Hydrogen in a spherical cavity with a screening cloud and a Neumann wall: local-energy bounds

In atomic units, H = −½∇² − 1/r + 0.3 − 0.004r² acts in the 3D continuum region r < 5, with ∂ψ/∂r = 0 at r = 5. The terms after the first two are the potential of a uniform cloud of charge −1 that fills the ball. Bound E, the lowest level with ℓ = 1, from both sides. Levels are counted within that sector.

Bounds are rounded outwards (lower ones down, upper ones up). Gaps come from the printed numbers.

Put r = 5x and write the radial function as r f(x). On 0 < x < 1,
  Hf = [−x f″ − 4f′ − (10 − 15x + 5x³)f]/(50x).
The boundary condition is f′(1) = −f(1). If f > 0 inside, E lies between the extremes of the local energy e = Hf/f (Barta). For e to stay finite, f needs f′(0) = −(5/2)f(0) (the cusp).

For f = a₀ + a₁x + a₂x² that means 5a₀ + 2a₁ = 0 and a₀ + 2a₁ + 3a₂ = 0, so f = 6 − 15x + 8x². It has a zero between 0 and 3/4, since f(3/4) = −3/4, and gives no bound.

Degree 3 allows:
  f = 4 − 10x + 12x² − 5x³,
  f′ = −10 + 24x − 15x²,
  f″ = 24 − 30x,
  50x·Hf = 40x − 180x² + 210x³ − 25x⁴ − 60x⁵ + 25x⁶,
  e = (8 − 36x + 42x² − 5x³ − 12x⁴ + 5x⁵)/(40 − 100x + 120x² − 50x³).
Expand both polynomials in x^j(1 − x)^(5 − j):
j | numerator | denominator | ratio
0 | 8 | 40 | 0.200
1 | 4 | 100 | 0.040
2 | −22 | 120 | −0.183
3 | −15 | 110 | −0.136
4 | 0 | 60 | 0.000
5 | 2 | 10 | 0.200
The denominators are positive, so f has no other zero and e is a weighted mean of the ratios. Rows 2 and 0, rounded outwards, prove −0.184 ≤ E ≤ 0.200. Subdivision sharpens that to −0.061 ≤ E ≤ 0.201, with e least near x = 0.57.

Degree 7 does better:
  f = 82 − 205x + 307x² − 310x³ + 224x⁴ − 113x⁵ + 35x⁶ − 5x⁷,
  f′ = −205 + 614x − 930x² + 896x³ − 565x⁴ + 210x⁵ − 35x⁶,
  f″ = 614 − 1860x + 2688x² − 2260x³ + 1050x⁴ − 210x⁵,
  50x·Hf = 210x − 565x² + 1023x³ − 1345x⁴ + 1065x⁵ − 145x⁶ − 545x⁷ + 490x⁸ − 175x⁹ + 25x¹⁰,
  e = (210 − 565x + 1023x² − 1345x³ + 1065x⁴ − 145x⁵ − 545x⁶ + 490x⁷ − 175x⁸ + 25x⁹)/(4100 − 10250x + 15350x² − 15500x³ + 11200x⁴ − 5650x⁵ + 1750x⁶ − 250x⁷).
Expand both polynomials in x^j(1 − x)^(9 − j):
j | numerator | denominator | ratio
0 | 210 | 4100 | 0.05122
1 | 1325 | 26650 | 0.04972
2 | 4063 | 80950 | 0.05019
3 | 7636 | 149350 | 0.05113
4 | 9298 | 183150 | 0.05077
5 | 7720 | 154200 | 0.05006
6 | 4430 | 88800 | 0.04989
7 | 1683 | 33550 | 0.05016
8 | 376 | 7500 | 0.05013
9 | 38 | 750 | 0.05067
Rows 1 and 0, rounded outwards, prove 0.04971 ≤ E ≤ 0.05122. Subdivision sharpens that to 0.05015 ≤ E ≤ 0.05122, with e least near x = 0.76.

The next level in the sector is Δ ≈ 0.473 higher. Polynomials fitted to flatten e about a numerical solution's energy, checked exactly, give:
degree | lower | upper | gap/Δ | seconds
4 | 0.015 | 0.087 | 0.15 | 0.007
6 | 0.0497 | 0.0510 | 0.0027 | 0.01
8 | 0.0503224 | 0.0503243 | 4.0e-6 | 0.02
10 | 0.05032323 | 0.05032350 | 5.7e-7 | 0.01

At E ≈ 0.05032 the eigenfunction's series begins 1 − 2.5x + 3.75x² − 3.82x³ + 2.86x⁴ − 1.59x⁵, and f/82 begins 1 − 2.5x + 3.74x² − 3.78x³ + 2.73x⁴ − 1.38x⁵. The printed f of degree 7 has ⟨r⟩ ≈ 3.827, against 3.827 for the eigenfunction (both uncertified). Its bounds are 0.0023 Δ apart, while its mean energy is only 1.9e-8 Δ above E (from unrounded values).

Local-energy bounds on the lowest level at four values of ℓ:
ℓ | lower | upper
0 | −0.22133 | −0.22132
1 | 0.05032 | 0.05033
2 | 0.20265 | 0.20266
3 | 0.39296 | 0.39297
So E lies above the lowest level of ℓ = 0, and below every level of ℓ = 2 and 3.